Confining the equilibrium size of ¹Σg⁺ in two electrons on three charges 1/2 (line)

Two electrons move in the continuum around fixed point charges: X(1), X(2) and X(3) lie on a line in that order, with spacing R. In atomic units Ĥ = h₁ + h₂ + 1/r₁₂ + C/R, with h = −∇²/2 − (1/2)/r_X(1) − (1/2)/r_X(2) − (1/2)/r_X(3). Here C/R is the centres' exact repulsion, so C is 2·(1/4)/1 + (1/4)/2 = 0.625. The point group is D∞h, of whose rotations about the z axis only multiples of 45° are used to sort the states. E(R) is the lowest level in ¹Σg⁺ (totally symmetric). Where is its minimum, with the shape held fixed?

Bounds are rounded outwards (lower ones down, upper ones up), and each chord's constant term comes from its rounded slope. Gaps and percentages come from the printed numbers, and the gaps are rounded up.

At each size, h is replaced by certified lower bounds on its levels, and 1/r₁₂ by the smaller (Q r₁₂ Q)⁻¹ on a set Q of orbital pairs. That is Bazley's lower bound on E, and it also gives a ρ below the next level. A normalized ψ of K correlated Gaussians gives the upper bound λ, with residual r = (Ĥ − λ)ψ. For a shift c that makes Ĥ + c positive, (Ĥ − E)(Ĥ − ρ)/(Ĥ + c) ≥ 0. This weighted form of Temple's inequality puts E within the gap μ(ρ + c)/(ρ − λ) of λ, for a certified μ ≥ ⟨r|(Ĥ + c)⁻¹|r⟩, rounded up far enough to cover the rounding of λ. An uncertified scan with a small basis locates the well and guides the choice of sizes. At R = 1.69, where ρ = −0.296 and c = 1.581:

K | λ | weighted gap
8 | −0.4364 | 0.00451·1.285/0.1404 ≤ 0.0413
16 | −0.43805 | 0.000776·1.285/0.14205 ≤ 0.00702
32 | −0.438325 | 9.31×10⁻⁵·1.285/0.142325 ≤ 0.000841
64 | −0.4383589 | 7.76×10⁻⁶·1.285/0.1423589 ≤ 0.0000701
128 | −0.43836153 | 6.43×10⁻⁷·1.285/0.14236153 ≤ 0.00000581
256 | −0.438361732 | 9.40×10⁻⁸·1.285/0.142361732 ≤ 0.000000849

The well's lowest upper bound is U = −0.438361732, at R = 1.69. Other sizes, each with its own c, can do with fewer Gaussians where they lie well above that:

R | Bazley | ρ | K | λ | weighted gap | best lower bound L | seconds
0.5 | 0.0075 | 0.252 | 8 | 0.0250 | 0.00373·2.602/0.2270 ≤ 0.0428 | 0.0075 | 12
1.15 | −0.4193 | −0.237 | 32 | −0.408347 | 7.55×10⁻⁵·1.59/0.171347 ≤ 0.000701 | −0.409048 | 14
1.52 | −0.4448 | −0.286 | 64 | −0.4364100 | 7.60×10⁻⁶·1.373/0.1504100 ≤ 0.0000694 | −0.4364794 | 18
1.64 | −0.4458 | −0.293 | 128 | −0.43820919 | 7.23×10⁻⁷·1.316/0.14520919 ≤ 0.00000656 | −0.43821575 | 31
1.675 | −0.4459 | −0.295 | 256 | −0.438347670 | 1.01×10⁻⁷·1.302/0.143347670 ≤ 0.000000918 | −0.438348588 | 59
1.6855 | −0.4459 | −0.296 | 256 | −0.438360245 | 7.18×10⁻⁸·1.304/0.142360245 ≤ 0.000000658 | −0.438360903 | 55
1.69 | −0.4457 | −0.296 | 256 | −0.438361732 | 9.40×10⁻⁸·1.285/0.142361732 ≤ 0.000000849 | −0.438362581 | 61
1.696 | −0.4457 | −0.296 | 256 | −0.438360152 | 1.10×10⁻⁷·1.286/0.142360152 ≤ 0.000000994 | −0.438361146 | 55
1.705 | −0.4457 | −0.296 | 256 | −0.438350300 | 8.78×10⁻⁸·1.288/0.142350300 ≤ 0.000000795 | −0.438351095 | 64
1.74 | −0.4453 | −0.297 | 128 | −0.43823020 | 5.99×10⁻⁷·1.274/0.14123020 ≤ 0.00000541 | −0.43823561 | 27
1.86 | −0.4436 | −0.301 | 64 | −0.4369691 | 8.14×10⁻⁶·1.233/0.1359691 ≤ 0.0000739 | −0.4370430 | 19
2.3 | −0.4305 | −0.306 | 32 | −0.425664 | 9.60×10⁻⁵·1.093/0.119664 ≤ 0.000877 | −0.426541 | 16
4.2 | −0.3660 | −0.277 | 8 | −0.3623 | 0.00475·0.715/0.0853 ≤ 0.0399 | −0.3660 | 13
9 | −0.2968 | −0.265 | 8 | −0.2953 | 0.00191·0.606/0.0303 ≤ 0.0382 | −0.2968 | 11
19 | −0.2701 | −0.259 | 8 | −0.26974 | 0.000176·0.649/0.01074 ≤ 0.01064 | −0.2701 | 11

Scaling lengths by R turns R²Ĥ into a kinetic energy plus R times a fixed potential, so R²E is concave and lies above its chords. Between sizes a and b, R²(E − U) is therefore at least its own chord less |U|(R − a)(b − R). Give each size with L > U the reach w = R√((L − U)/|U|), rounded down. By Cauchy–Schwarz, E stays above U between two sizes whose reaches add up to more than the step between them:

R | L − U | w | w + next w, against the step
0.5 | 0.445861732 | 0.504 | 0.801 > 0.65
1.15 | 0.029313732 | 0.297 | 0.3966 > 0.37
1.52 | 0.001882332 | 0.0996 | 0.1295 > 0.12
1.64 | 0.000145982 | 0.0299 | 0.03907 > 0.035
1.675 | 0.000013144 | 0.00917 | 0.01148 > 0.0105
1.6855 | 0.000000829 | 0.00231 | —
1.69 | −0.000000849 | no reach | —
1.696 | 0.000000586 | 0.00196 | 0.01035 > 0.009
1.705 | 0.000010637 | 0.00839 | 0.03789 > 0.035
1.74 | 0.000126122 | 0.0295 | 0.1315 > 0.12
1.86 | 0.001318732 | 0.102 | 0.479 > 0.44
2.3 | 0.011820732 | 0.377 | 2.077 > 1.9
4.2 | 0.072361732 | 1.7 | 6.81 > 4.8
9 | 0.141561732 | 5.11 | 16.81 > 10
19 | 0.168261732 | 11.7 | —

For small R, uniting the centres and dropping the electrons' repulsion (1s², charge 3/2) gives E ≥ −2.25 + 0.625/R, which is at least −0.17 up to R = 0.3. Its reach there is 0.234, and 0.738 > 0.2 joins it to R = 0.5. For large R, the lowest level of h is above −0.1780 at R = 19 and never falls on stretching (Lieb and Simon), so from there on E ≥ −0.3560 > U. Over all R, then, E is lowest between R = 1.6855 and 1.696 (±0.31%). The chords there, rounded down to R²E ≥ 1.250463912 − 1.480752237R and 1.255289741 − 1.483607757R, keep E above −0.43836275 and −0.43836334, so that minimum is in [−0.43836334, −0.438361732]. The minimum is between 0.188361732 and 0.18836334 below separated centres with one 1s electron on a charge 1/2 and one 1s electron on another charge 1/2 (−1/8 − 1/8 = −0.25), a depth known to ±0.00043%. Other ways of breaking up, or of changing shape, may lie lower. Bazley's bounds alone first exceed U at R = 1.15 and 2.3, going outwards.